Three strictly correlated electrons in a dot of 16 squares

In the continuous plane, the density ρ is constant on unit squares, listed with their lowest corners: A (1,0) 0.25, B (2,0) 0.2, C (0,1) 0.3, D (1,1) 0.1, E (2,1) 0.1, F (1,2) 0.15, G (2,2) 0.1, H (1,3) 0.3, J (2,3) 0.2, K (1,4) 0.1, L (2,4) 0.2, M (1,5) 0.2, P (2,5) 0.2, Q (2,6) 0.25, R (3,6) 0.2, Y (2,7) 0.15. Pairs at distance d repel with w = 1/√(d² + 1). V is the least mean repulsion of any plan, a joint distribution of the 3 positions with density ρ.

Bounds on V are rounded outwards (lower ones down, upper ones up), and the constant κ is rounded up. Gaps come from the printed numbers.

With ∫rρ = (6, 10.95) and ∫r²ρ = 68.800, the mean d² of a pair is at most (68.800 − 155.903/3) ≈ 16.83, which would need a fixed centre of mass. As w is falling and convex in d², V ≥ 0.710.

A plan on cell centres becomes a continuous one, with the same distances, when all particles slide together across their cells. This one gives V ≤ 0.856:
probability | cells | d² | repulsion, rounded
0.1 | AHP | 9, 26, 5 | 0.316 + 0.192 + 0.408 = 0.916
0.05 | AHQ | 9, 37, 10 | 0.316 + 0.162 + 0.302 = 0.780
0.05 | AHR | 9, 40, 13 | 0.316 + 0.156 + 0.267 = 0.739
0.05 | AJM | 10, 25, 5 | 0.302 + 0.196 + 0.408 = 0.906
0.1 | BFP | 5, 25, 10 | 0.408 + 0.196 + 0.302 = 0.906
0.1 | BHQ | 10, 36, 10 | 0.302 + 0.164 + 0.302 = 0.768
0.1 | CGM | 5, 17, 10 | 0.408 + 0.236 + 0.302 = 0.946
0.05 | CJM | 8, 17, 5 | 0.333 + 0.236 + 0.408 = 0.977
0.1 | CJQ | 8, 29, 9 | 0.333 + 0.183 + 0.316 = 0.832
0.05 | CLR | 13, 34, 5 | 0.267 + 0.169 + 0.408 = 0.844
0.1 | DLY | 10, 37, 9 | 0.302 + 0.162 + 0.316 = 0.780
0.1 | EKR | 10, 26, 8 | 0.302 + 0.192 + 0.333 = 0.827
0.05 | FLY | 5, 26, 9 | 0.408 + 0.192 + 0.316 = 0.916

For a lower bound, take any plan and round each coordinate up or down at random, independently and without bias, to a mesh of spacing h. That adds a variance of h²/6 on average, so if w″ ≤ κ the repulsion rises by at most κh²/6 for each pair and axis, or κh² in all. Here w″ peaks at d² = 1.5, and κ = 0.203 suffices. Whatever the plan, each cell's weight goes equally to its corners, giving node occupations m. So for any potential u on the nodes, the rounded plan costs at least the mesh bound, Σmu + min(repulsion − Σu), minimized over all their configurations. For h = 1, with an optimal u rounded:
y = 0, x = 1, 2, 3: m = 0.0625, 0.1125, 0.05; u = 0.059, 0.076, 0.045
y = 1, x = 0, 1, 2, 3: m = 0.075, 0.1625, 0.1625, 0.075; u = 0.103, 0.173, 0.194, 0.158
y = 2, x = 0, 1, 2, 3: m = 0.075, 0.1375, 0.1125, 0.05; u = 0.173, 0.286, 0.306, 0.238
y = 3, x = 1, 2, 3: m = 0.1125, 0.1875, 0.075; u = 0.329, 0.39, 0.317
y = 4, x = 1, 2, 3: m = 0.1, 0.2, 0.1; u = 0.323, 0.378, 0.317
y = 5, x = 1, 2, 3: m = 0.075, 0.175, 0.1; u = 0.289, 0.362, 0.312
y = 6, x = 1, 2, 3, 4: m = 0.05, 0.1625, 0.1625, 0.05; u = 0.195, 0.22, 0.199, 0.115
y = 7, x = 2, 3, 4: m = 0.1, 0.15, 0.05; u = 0.114, 0.097, 0.045
y = 8, x = 2, 3: m = 0.0375, 0.0375; u = 0.017, 0
Rounded down, Σmu is 0.6944 and the minimum is 0.1102, with particles at (3, 1), (1, 3) and (3, 5).

Finer meshes, with upper bounds from sliding plans across cells of side h (the best of which stands for V in gap/V), give
h | nodes | mesh bound | κh², rounded up | V ≥ | V ≤ | gap/V | time
1 | 29 | 0.804 | 0.203 | 0.601 | 0.856 | 31% | 0.02 s
1/2 | 89 | 0.821 | 0.051 | 0.770 | 0.834 | 7.7% | 0.08 s
1/3 | 181 | 0.8236 | 0.0226 | 0.8010 | 0.8297 | 3.5% | 0.5 s
1/4 | 305 | 0.8248 | 0.0127 | 0.8121 | 0.8282 | 1.9% | 2 s

Averages over the finest plan (uncertified):
one electron in | the others' centre | nearest neighbour
A, around (1.5, 0.5) | (2.2, 4.8) | 3.0
B, around (2.5, 0.5) | (2.0, 4.4) | 3.0
C, around (0.5, 1.5) | (2.3, 4.6) | 2.9
D, around (1.5, 1.5) | (2.5, 5.8) | 3.1
E, around (2.5, 1.5) | (2.0, 4.7) | 2.9
F, around (1.5, 2.5) | (2.4, 4.2) | 2.8
G, around (2.5, 2.5) | (1.3, 3.7) | 2.8
H, around (1.5, 3.5) | (2.4, 3.4) | 2.9
J, around (2.5, 3.5) | (1.4, 3.7) | 2.8
K, around (1.5, 4.5) | (2.8, 4.1) | 3.0
L, around (2.5, 4.5) | (1.8, 4.0) | 2.9
M, around (1.5, 5.5) | (1.9, 2.5) | 2.8
P, around (2.5, 5.5) | (1.8, 1.7) | 2.9
Q, around (2.5, 6.5) | (1.7, 2.2) | 3.0
R, around (3.5, 6.5) | (1.7, 2.9) | 3.0
Y, around (2.5, 7.5) | (1.8, 3.1) | 3.1